Conditions for an energy difference from 2-RDM bounds: 8 electrons in 8 orbitals of ethenethiol with its C2–S bond stretched to 3.65 Å

Ethenethiol (C₂H₄S, SMILES C=CS, with its heavy atoms numbered from the left), with its C2–S bond stretched from 1.75 to 3.65 Å. Bond lengths in Å: C1–C2 1.32; C2–H6 1.08. We keep 8 electrons in 8 atom-centred combinations of RHF/6-31G* orbitals, and freeze the other 24. They are 1 = sp(C1→C2), 2 = sp(C2→C1), 3 = sp(C2→H6), 4 = s(H6), 5 = pz(C1), 6 = pz(C2), 7 = sp(C2→S), 8 = p(S→C2).

H = Σ h_pq E_pq + ½ Σ (pq|rs)(E_pq E_rs − δ_qr E_ps), where E_pq = a_p†a_q + b_p†b_q, and a and b annihilate up and down electrons. Our bounds are for this finite model, defined by these rounded integrals, with h_pq = h_qp, (pq|rs) = (qp|rs) = (rs|pq) and all others zero. Repulsion integrals under 8 were replaced by their mean field. All energies are in millihartree.
h11 = −3106, h22 = −3599, h33 = −3523, h44 = −2581, h55 = −2659, h66 = −3315, h77 = −3217, h88 = −1513, h12 = −650, h13 = −46, h14 = −82, h17 = 60, h18 = −9, h23 = −55, h24 = −92, h27 = 3, h28 = 7, h34 = −418, h37 = 24, h38 = 8, h47 = 30, h48 = −14, h56 = −93, h78 = 33
(11|11) = 836, (11|22) = 560, (11|33) = 386, (11|44) = 267, (11|55) = 623, (11|66) = 414, (11|77) = 394, (11|88) = 140, (22|22) = 850, (22|33) = 616, (22|44) = 362, (22|55) = 414, (22|66) = 631, (22|77) = 591, (22|88) = 158, (33|33) = 835, (33|44) = 508, (33|55) = 306, (33|66) = 619, (33|77) = 583, (33|88) = 161, (44|44) = 822, (44|55) = 229, (44|66) = 379, (44|77) = 353, (44|88) = 135, (55|55) = 614, (55|66) = 338, (55|77) = 318, (55|88) = 129, (66|66) = 618, (66|77) = 538, (66|88) = 161, (77|77) = 613, (77|88) = 184, (88|88) = 439
(12|12) = 16, (13|13) = 14, (15|15) = 76, (17|17) = 8, (23|23) = 37, (24|24) = 9, (26|26) = 86, (27|27) = 64, (34|34) = 13, (36|36) = 78, (37|37) = 63, (47|47) = 9, (67|67) = 36
(11|12) = 22, (11|13) = −53, (11|14) = −10, (11|17) = −41, (11|24) = 23, (11|27) = −12, (11|37) = −36, (11|47) = 14, (11|78) = −12, (22|12) = 29, (22|17) = −10, (22|23) = −10, (22|24) = 39, (22|34) = −20, (22|37) = −51, (22|47) = 25, (22|78) = −20, (33|12) = −8, (33|13) = 45, (33|17) = 20, (33|27) = −49, (33|37) = −14, (33|56) = −19, (33|78) = −18, (44|13) = 23, (44|17) = 9, (44|23) = 8, (44|24) = −34, (44|27) = −36, (44|34) = 17, (44|37) = −23, (44|47) = −38, (55|13) = −36, (55|17) = −27, (55|24) = 15, (55|37) = −27, (55|47) = 8, (55|56) = −9, (55|78) = −8, (66|13) = 16, (66|24) = 18, (66|37) = −9, (66|47) = 11, (66|56) = −9, (66|78) = −14, (77|13) = 21, (77|17) = 13, (77|23) = −17, (77|24) = 25, (77|27) = 25, (77|34) = −10, (77|37) = 19, (77|47) = 19, (77|56) = −12, (77|78) = −14, (88|37) = 11
(13|17) = 8, (13|37) = 13, (15|16) = 9, (15|26) = 26, (15|35) = −8, (15|36) = 9, (17|37) = 11, (23|27) = −29, (23|37) = −28, (24|27) = 13, (25|26) = 8, (26|36) = 46, (26|67) = 17, (27|37) = 20, (27|47) = 12, (35|36) = −9, (36|67) = 15

Let Δ be the energy of the lowest doublet with 9 electrons less that of the lowest singlet with 8, which is the energy of attaching an electron within these orbitals. The difference of two lower bounds only estimates Δ. A rigorous window takes each lower bound against the other state's upper bound, so its width is the sum of the two gaps. Which conditions narrow it? The variational 2-RDM (two-electron reduced density matrix) lower bound, or bootstrap, is a semidefinite program. Its unknowns are the one- and two-body moments (expectation values), and it minimizes ⟨H⟩ under conditions that the true state meets. The moments that it finds, the minimizer, need not be those of any state. They can be taken real, and averaged over spin rotations and the changes of orbitals' signs that leave H unchanged. For an open shell, averaging over rotations makes the program smaller but the bound weaker. We start with the sum rules ⟨N⟩ = 8, ⟨E_pq N⟩ = 8⟨E_pq⟩ and ⟨S²⟩ = 0 for the singlet, or ⟨N⟩ = 9, ⟨E_pq N⟩ = 9⟨E_pq⟩ and ⟨S²⟩ = ¾ for the doublet, and with ⟨O†O⟩ ≥ 0 for every O that removes two electrons (the P condition), adds two (Q) or moves one (G). At each step we try further conditions, going on to larger ones, up to a limit, if none gains much. We shortlist them by their results, and from that list keep for both states the cheapest that narrows the window at least half as much as the best. Where a cost differs between the states we give the larger.

For orbital 1, say, α1 = a1†a1, β1 = b1†b1, α1′ = 1 − α1, n1 = E11, q1 = n1 − 1, S1 is its spin, and s1 projects on single occupation. Numbers are computed in floating point unless they are called proved. Proved bounds are rounded outwards. Unproved energies and gains can be off by 1 in their last digit, as we round them so that they add up. Working uses the printed numbers, an expectation value given without working uses the unrounded moments, and a 0 may be a small number rounded.

The upper bounds come from trial states. Their main configurations are given as the number of electrons in each orbital, with their weights rounded down.
With 8 electrons, the lowest singlet eigenvector is at −15379.036, with 11111111 19.7%, 11201111 8.9%, 02111111 7.9%, 20111111 7.6%, 11021111 5.1%, 11112011 4.2%.
With 9 electrons, the lowest doublet eigenvector is at −15373.609, with 11111112 19.9%, 11201112 8.4%, 20111112 7.9%, 02111112 7.7%, 11021112 5.5%, 11112012 4.9%.
They put Δ at 5.427.

Step 1. P, Q and G leave gaps of 21.055 and 19.263. So the difference of the two lower bounds has an error of +1.792, and the window on Δ has width 40.318.

We look at the singlet. We show a few of the moments, rounded, in units of 10⁻³. We mostly pick ones that differ a lot from the trial state's, or that a test below depends on.
moment | meaning | trial state | minimizer
s7 | sp(C2→S) singly occupied | 879 | 874
S5·S7 | spin correlation of pz(C1) and sp(C2→S) | −77 | −99
S5·S8 | spin correlation of pz(C1) and p(S→C2) | 69 | 95
S6·S7 | spin correlation of pz(C2) and sp(C2→S) | 65 | 94
S6·S8 | spin correlation of pz(C2) and p(S→C2) | −81 | −113
E72 | an electron from sp(C2→C1) to sp(C2→S) | 66 | 68
E73 | an electron from sp(C2→H6) to sp(C2→S) | 110 | 114
Against the trial state, the minimizer changes the terms of H that move no electrons by −23.41. Among the others, it saves most on moving an electron from sp(C2→H6) to sp(C2→S) (−3.44), then an electron from sp(C2→C1) to sp(C2→S) (−2.45), then an electron from sp(C2→C1) to sp(C2→H6) (−2.22).

To find the numbered tests, we scan thousands of simple inequalities at the minimizer, and pick a few that it breaks, favouring short ones with a large estimated gain.

Erdahl's T2 condition is ⟨O†O + OO†⟩ ≥ 0 for any sum O of products of a creator followed by two annihilators. The three-body terms cancel.
(1) This tests the spins and occupations of pz(C2), sp(C2→S) and p(S→C2) with the T2 operators u = b7†a7a8 and v = b6†a6a8, writing (u,v) for ⟨u†v + vu†⟩.
(u,u) = ⟨α7β7′α8 + α7′β7α8′⟩ = ⟨β7 − α7β7 + α7α8 − β7α8⟩ = 462 − 25 + 6 − 438 = 5
(v,v) = ⟨α6β6′α8 + α6′β6α8′⟩ = ⟨β6 − α6β6 + α6α8 − β6α8⟩ = 488 − 136 + 219 − 295 = 276
(u,v) = ⟨−a6†b7†b6a7⟩ = 62
For O = 5u − v, (O,O) = 25(5) + 276 − 10(62) = −219, which is impossible. The trial state gives 70.

We look at the doublet.
moment | meaning | trial state | minimizer
S5·S6 | spin correlation of pz(C1) and pz(C2) | −497 | −506
S5·S7 | spin correlation of pz(C1) and sp(C2→S) | −83 | −102
S6·S7 | spin correlation of pz(C2) and sp(C2→S) | 70 | 98
E72 | an electron from sp(C2→C1) to sp(C2→S) | 77 | 78
E73 | an electron from sp(C2→H6) to sp(C2→S) | 119 | 123
Against the trial state, the minimizer changes the terms of H that move no electrons by −20.98. Among the others, it saves most on moving an electron from sp(C2→H6) to sp(C2→S) (−3.21), then an electron from sp(C2→C1) to sp(C2→S) (−2.36), then an electron from sp(C2→C1) to sp(C2→H6) (−2.12).

(2) W = 5 S5·S6 − 3 S6·S7 vanishes unless pz(C2) has an unpaired electron. If only orbital 5 has one too, W ≥ −15/4, and if only 7 has, W ≥ −¾. If both have, W is ½ in the quartet and −4 or 3 in the doublets. So W ≥ −4 s6.
⟨4 s6 + 5 S5·S6 − 3 S6·S7⟩ = 4(698) + 5(−506) − 3(98) = −32, which is impossible. The trial state gives 52. Mixing in 32/84 ≈ 38% of the trial state would repair it, so alone it can close at most that much of the gap.

T1 is like T2, but for products of three annihilators. Braces limit O to some orbitals. Doublet or quartet limits O to that spin. We can ask that a few orbitals have a positive reduced density matrix, with only the electron numbers and spins that the other orbitals can complete. Its higher moments are new unknowns, shared with any other condition on those orbitals.
A condition's cost is its number of Lagrange multipliers: one for an equation or inequality, and r(r + 1)/2 for each spin block with r rows, which makes 6304 for P, Q and G. Its gain is the rise in the bound when we add it and solve again.
To search for good orbitals for a type of condition, we estimate the gains of many choices for one state, solve with up to three of the most promising, and list the best for that state. Other candidates may just take the orbitals of a numbered test. In all we solve with 13 conditions, and list 9.
condition | cost | singlet's gain | doublet's gain | error | width
(2) alone | 1 | 0.045 | 0.145 | +1.892 | 40.128
density matrix of {5,6,7} | 105 | 0.790 | 0.748 | +1.750 | 38.780
density matrices of {3,4,5}, {5,6,7} and {6,7,8} | 315 | 1.495 | 1.091 | +1.388 | 37.732
(1) for every choice of orbitals | 336 | 0.525 | 0.000 | +1.267 | 39.793
T2 on {6,7,8} | 423 | 0.557 | 0.000 | +1.235 | 39.761
quartet T1 on {1,2,3,4,5,6,7} | 630 | 2.295 | 1.392 | +0.889 | 36.631
T1 on {1,2,3,4,7} | 875 | 4.460 | 3.689 | +1.021 | 32.169
density matrix of {2,3,4,7} | 945 | 4.162 | 3.115 | +0.745 | 33.041
density matrix of {1,2,3,4} | 945 | 2.815 | 2.886 | +1.863 | 34.617
We keep T1 on {1,2,3,4,7}, and the gaps become 16.595 and 15.574.

Step 2. The singlet has the larger gap.
moment | meaning | trial state | minimizer
S5·S6 | spin correlation of pz(C1) and pz(C2) | −502 | −512
S5·S8 | spin correlation of pz(C1) and p(S→C2) | 69 | 91
S6·S7 | spin correlation of pz(C2) and sp(C2→S) | 65 | 92
S6·S8 | spin correlation of pz(C2) and p(S→C2) | −81 | −106
E72 | an electron from sp(C2→C1) to sp(C2→S) | 66 | 67

The negative eigenvalues of the whole T1 matrix, over spin orbitals, add up to −436 in those units, with most weight on products of the orbitals 567 (6%), 568 (5%), 678 (5%) and 578 (4%). Those of T2 add up to −2054, led by 6†56 (2%), 7†78 (2%), 8†78 (2%) and 7†56 (2%).

(3) This tests the amplitude for moving two electrons from pz(C1) and sp(C2→S) to pz(C2) and p(S→C2) with the T2 operators u = b6†a5a6, v = b7†a6a8 and w = b7†a5a7.
(u,u) = ⟨α5α6β6′ + α5′α6′β6⟩ = ⟨β6 + α5α6 − α5β6 − α6β6⟩ = 488 + 4 − 345 − 141 = 6
(v,v) = ⟨α6β7′α8 + α6′β7α8′⟩ = ⟨β7 − α6β7 + α6α8 − β7α8⟩ = 462 − 192 + 223 − 438 = 55
(w,w) = ⟨α5α7β7′ + α5′α7′β7⟩ = ⟨β7 + α5α7 − α5β7 − α7β7⟩ = 462 + 205 − 269 − 24 = 374
(u,v) = ⟨a8†b6†b7a5⟩ = 12
(u,w) = ⟨−a6†b7†b6a7⟩ = 61
(v,w) = ⟨a6†a8†a7a5⟩ = 126
For O = 7u + 3v − 2w, (O,O) = 49(6) + 9(55) + 4(374) + 42(12) − 28(61) − 12(126) = −431, which is impossible. The trial state gives 330. So alone it can close at most 431/761 ≈ 57% of the gap.

Three sets in braces give the orbitals for each of O's three factors.
We solve with 18 conditions, and list 11. From a long list like this one we also drop some at random, but never the best of all for that state.
condition | cost | singlet's gain | doublet's gain | error | width
(3) alone | 1 | 0.340 | 0.000 | +0.681 | 31.829
T2 on {6,7}†{5,8}{6,7} | 172 | 0.633 | 0.511 | +0.899 | 31.025
T1 on {5,6,7,8} | 220 | 0.986 | 0.742 | +0.777 | 30.441
density matrices of {5,6,7}, {5,6,8} and {6,7,8} | 315 | 1.174 | 0.960 | +0.807 | 30.035
density matrix of {4,5,6,7} | 945 | 1.826 | 1.563 | +0.758 | 28.780
T1 on {5,6}{1,4,5}{1,2,3,4,7} | 1318 | 2.320 | 2.711 | +1.412 | 27.138
density matrices of {4,5,6,7} and {5,6,7,8} | 1890 | 2.303 | 1.609 | +0.327 | 28.257
T1 on {1,2,3,5,6,7} | 2695 | 2.993 | 3.350 | +1.378 | 25.826
T1 on {4,5,8}{2,3,6,7}{3,5,6,7,8} | 3468 | 3.444 | 3.187 | +0.764 | 25.538
T2 on {4,5,6,7,8}†{5,6,8}{4,5,6,7,8} | 6600 | 1.685 | 1.239 | +0.575 | 29.245
T1 on {1,2,3,4,5,6,7} | 6958 | 6.772 | 6.823 | +1.072 | 18.574
We keep T1 on {1,2,3,4,5,6,7}, and the gaps become 9.823 and 8.751.

Step 3. The singlet has the larger gap. The unit is now 10⁻⁴.
moment | meaning | trial state | minimizer
S5·S7 | spin correlation of pz(C1) and sp(C2→S) | −765 | −888
S6·S8 | spin correlation of pz(C2) and p(S→C2) | −810 | −974
E87 | an electron from sp(C2→S) to p(S→C2) | 4965 | 5159
E87q5 | an electron from sp(C2→S) to p(S→C2), times excess electrons in pz(C1) | −43 | −207
E87q6 | an electron from sp(C2→S) to p(S→C2), times excess electrons in pz(C2) | 41 | −82

(4) This tests the amplitude for moving an electron from sp(C2→S) to p(S→C2) with the T2 operators u = b7†a5a6 and v = b8†a5a6.
(u,u) = ⟨α5α6β7′ + α5′α6′β7⟩ = ⟨β7 + α5α6 − α5β7 − α6β7⟩ = 4598 + 59 − 2662 − 1956 = 39
(v,v) = ⟨α5α6β8′ + α5′α6′β8⟩ = ⟨β8 + α5α6 − α5β8 − α6β8⟩ = 5247 + 59 − 2331 − 2942 = 33
(u,v) = ⟨b8†b7 − b8†b7α5 − b8†b7α6⟩ = 2580 − 1242 − 1236 = 102
For O = u − v, (O,O) = 39 + 33 − 2(102) = −132, which is impossible. The trial state gives 38.

We solve with 7 conditions, and list 6.
condition | cost | singlet's gain | doublet's gain | error | width
(4) with any coefficients | 3 | 0.098 | 0.000 | +0.974 | 18.476
quartet T1 | 1596 | 0.406 | 0.559 | +1.225 | 17.609
density matrices of {1,2,7,8} and {3,4,7,8} | 1890 | 1.511 | 0.586 | +0.147 | 16.477
T1 on {1,2,3,4,6,7,8} | 6958 | 1.951 | 1.268 | +0.389 | 15.355
T2 on {1,2,3,4,7,8}†{5,6}{1,2,3,4,6} | 8040 | 0.766 | 0.581 | +0.887 | 17.227
T2 on {3,5,6,7,8}†{5,6,7,8}{3,5,6,7,8} | 8535 | 0.455 | 0.044 | +0.661 | 18.075
We keep the density matrices of {1,2,7,8} and {3,4,7,8}, and the gaps become 8.312 and 8.165.

In one more step we find no promising test that differs much from the earlier ones. We solve with 8 conditions, but the one that we would keep narrows the window by only 7%. We stop without it.

T2′ extends T2 by letting each of its two squares add its own single annihilators, on any of the same orbitals, to O.
For comparison, P, Q and G would leave 6.551 and 5.965 with all of T1 at a cost of 15792, or 0.666 and 0.570 with all of T2′ at a cost of 164856.

For the member of the multiplet with Sz = S, which S₊ annihilates, instead of the average over rotations, P, Q and G alone would cost 18200 and leave an energy gap of 12.003 for the doublet.

For the conditions that we kept, the Lagrange multipliers write H as a constant plus terms with nonnegative expectation values (a sum-of-squares certificate, too long to print). Rounding them and the trial states, checking in exact arithmetic and rounding the result outwards proves −15387.349 ≤ E(singlet) ≤ −15379.036 and −15381.776 ≤ E(doublet) ≤ −15373.609.
So −2.740 ≤ Δ ≤ 13.740.